The band edge of a layered potential

(a) A particle on the line has H = −d²/dx² + V (ħ²/2m = 1). V is periodic, and each period has layers of widths w = (1, 1, 1/2) and heights h = (0, 10, 1). Enclose the bottom E₀ of the spectrum.
(b) As in (a), with h = (0, 10, 3).

Bounds are rounded outwards (lower ones down, upper ones up), the free gap is rounded down, and the rank-one test's sum is rounded up. Percentages come from the rounded numbers as printed.

(a) The bottom belongs to a periodic function, and H ≥ V + W′ − W² for any W. The mean of V is μ = (10 + 1/2)/(5/2) = 21/5, an upper bound. With W′ = μ − V, W passes the interfaces at 0, 21/5, −8/5, 0 plus a constant, so centring it gives E₀ ≥ 21/5 − (29/10)² = −421/100 = −4.21, no better than min V.

On one period −d²/dx² ≥ Δ(1 − |1⟩⟨1|), with Δ ≤ 4π²/(Σw)², the free gap, and |1⟩ the normalized constant. By Cauchy–Schwarz, H ≥ E if E < Δ and Σw/(h + Δ − E) ≤ Σw/Δ. Here 16π²/25 > 25/4 = Δ, and E = 31/16 passes the rank-one test: 16/69 + 16/229 + 8/85 ≤ 0.3959 ≤ 2/5. So E₀ ≥ 31/16 > 1.93.

For an upper bound let g be periodic with mean zero and g″ = V − μ, so that ∫Vg = −∫g′². At depth t in each layer, the first-order correction is
  g = 7/10 + 6t/5 − 21t²/10: ∫g′² = 57/25, ∫g² = 113/250
  g = −1/5 − 3t + 29t²/10: ∫g′² = 211/75, ∫g² = 439/750
  g = −3/10 + 14t/5 − 8t²/5: ∫g′² = 158/75, ∫g² = 233/3000
In all ∫g′² = 36/5, ∫g² = 223/200 and ∫(V − μ)g² = 156/125. So 1 + (2/3)g gives E₀ ≤ 21/5 + (−32/5 + 208/375)/(5/2 + 223/450) = 3789/1685 < 2.25.

So 1.93 ≤ E₀ ≤ 2.25, a gap of 16% of the depth below V's mean (1.97). Numerically (uncertified) E₀ ≈ 2.227. On the same scale the lower bounds −4.21 and 1.93 miss it by 327% and 15%, and the upper bounds 4.20 and 2.25 by 100% and 1.2%.

(b) The mean of V is μ = (10 + 3/2)/(5/2) = 23/5, an upper bound. With W′ = μ − V, W passes the interfaces at 0, 23/5, −4/5, 0 plus a constant, so centring it gives E₀ ≥ 23/5 − (27/10)² = −269/100 = −2.69, no better than min V.

Here 16π²/25 > 25/4 = Δ, and E = 7/3 passes the rank-one test: 12/47 + 12/167 + 6/83 ≤ 0.39947 ≤ 2/5. So E₀ ≥ 7/3 > 2.333.

At depth t in each layer, the first-order correction is
  g = 3/5 + 8t/5 − 23t²/10: ∫g′² = 169/75, ∫g² = 707/1500
  g = −1/10 − 3t + 27t²/10: ∫g′² = 63/25, ∫g² = 269/500
  g = −2/5 + 12t/5 − 4t²/5: ∫g′² = 152/75, ∫g² = 19/375
In all ∫g′² = 34/5, ∫g² = 53/50 and ∫(V − μ)g² = 82/125. So 1 + (2/3)g gives E₀ ≤ 23/5 + (−272/45 + 328/1125)/(5/2 + 106/225) = 17807/6685 < 2.664.

So 2.333 ≤ E₀ ≤ 2.664, a gap of 17% of the depth below V's mean (1.98). Numerically (uncertified) E₀ ≈ 2.6152. On the same scale the lower bounds −2.690 and 2.333 miss it by 268% and 14%, and the upper bounds 4.600 and 2.664 by 100% and 2.5%.